Levels of the one-dimensional well 1/(1 + x⁴), from integrals of the potential

On the whole line, H = −d²/dx² − g v(x), with v = 1/(1 + x⁴). Write its levels as −κ², with κ₁ > κ₂ > …. Bound κ₁ for g = 0.25, 0.8, 1.7, 3, 6 and 15, using only integrals of v and its derivatives. Relative errors are in brackets.

Bounds are rounded outwards (lower ones down, upper ones up). Percentages come from the printed numbers.

The Faddeev–Zakharov trace identities say that Σκ = I₁ + m₀, Σκ³ = I₃ − 3m₂, Σκ⁵ = I₅ + 5m₄ and Σκ⁷ = I₇ − 7m₆. The I are the Korteweg–de Vries integrals below, and mₙ = −∫₀^∞ kⁿ ln|t(k)| dk/π, where t is the transmission amplitude. Since |t| ≤ 1, the mₙ are moments of a positive measure, and dropping them gives bounds that alternate in direction.

Here v′ = −4x³/(1 + x⁴)² and v″ = 4x²(5x⁴ − 3)/(1 + x⁴)³. Over the whole line, and enclosed in interval arithmetic,
∫v ≈ 2.2214415
∫v² ≈ 1.666081
∫v³ ≈ 1.457821
∫v⁴ ≈ 1.336336
∫v′² ≈ 1.388401
∫vv′² ≈ 0.7809755
∫v″² ≈ 5.831284

I₁ = (1/4)∫gv ≈ 0.5553604g
I₃ = (3/16)∫g²v² ≈ 0.3123902g²
I₅ = (5/32)∫(g³v³ − g²v′²/2) ≈ 0.2277845g³ − 0.1084688g²
I₇ = (35/256)∫(g⁴v⁴ − 2g³vv′² + g²v″²/5) ≈ 0.1827022g⁴ − 0.2135480g³ + 0.1594492g²

For g ≤ 1.7 there is exactly one level: I₁ > 0 requires one, a wall at x = 0 removes at most one, and a validated node count finds none on either side of it. So κ₁ lies above I₁ and I₅^(1/5) (if I₅ > 0), and below I₃^(1/3) and I₇^(1/7). Cauchy–Schwarz does better: m₂² ≤ m₀m₄ raises the lower bound, and m₄² ≤ m₂m₆ lowers the upper one. Errors are measured from the middle of the node count's interval.
- g = 0.25: the four integrals are about 0.138840, 0.0195244, −0.00322017 and 0.00734257. So κ₁ is above 0.138 (39%), and below 0.270 (19%) and 0.496 (119%). Cauchy–Schwarz leaves 0.172 (24%) to 0.259 (14%), and node counting gives 0.2266 < κ₁ < 0.2267.
- g = 0.8: the four integrals are about 0.444288, 0.199930, 0.0472056 and 0.0675457. So κ₁ is above 0.444 (22%) and 0.542 (4.7%), and below 0.585 (2.9%) and 0.681 (20%). Cauchy–Schwarz leaves 0.553 (2.7%) to 0.579 (1.8%), and node counting gives 0.5685 < κ₁ < 0.5686.
- g = 1.7: the four integrals are about 0.944113, 0.902808, 0.805630 and 0.937594. So κ₁ is above 0.944 (2.1%) and 0.9576 (0.70%), and below 0.9665 (0.22%) and 0.991 (2.8%). Cauchy–Schwarz leaves 0.9602 (0.44%) to 0.96478 (0.040%), and node counting gives 0.964397 < κ₁ < 0.964398.

With any number of levels, κ₁³ ≤ I₃, κ₁⁷ ≤ I₇ and κ₁² ≥ I₅/I₃. If κ₁³ has to exceed I₃/2, then κ₁⁵ + (I₃ − κ₁³)^(5/3) ≥ I₅ is stronger.
- g = 3: the four integrals are about 1.66608, 2.81151, 5.17396 and 10.4681. So κ₁ is below 1.412 (1.4%) and 1.3987 (0.42%), and above 1.356 (2.6%) and 1.3871 (0.42%). As I₁ exceeds the best upper bound, there are at least two levels. Node counting gives 1.39289 < κ₁ < 1.39290, and numerically κ ≈ 1.393 and 0.4063, whose cubes make up 99% of I₃.
- g = 6: the four integrals are about 3.33216, 11.2460, 45.2966 and 196.396. So κ₁ is below 2.25 (6.1%) and 2.1262 (0.26%), and above 2.00 (5.7%) and 2.12013 (0.021%). As I₁ exceeds the best upper bound, there are at least two levels. Node counting gives 2.120580 < κ₁ < 2.120581, and numerically κ ≈ 2.1206, 1.1943 and 0.034299, whose cubes make up 99.9% of I₃.
- g = 15: the four integrals are about 8.33041, 70.2878, 744.367 and 8564.45. So κ₁ is below 4.13 (16%) and 3.646 (2.2%), and above 3.25 (8.9%). As I₁ exceeds twice the best upper bound, there are at least three levels. Node counting gives 3.5688 < κ₁ < 3.5689, and numerically κ ≈ 3.569, 2.741, 1.603 and 0.4766, whose cubes make up all but at most 0.01% of I₃.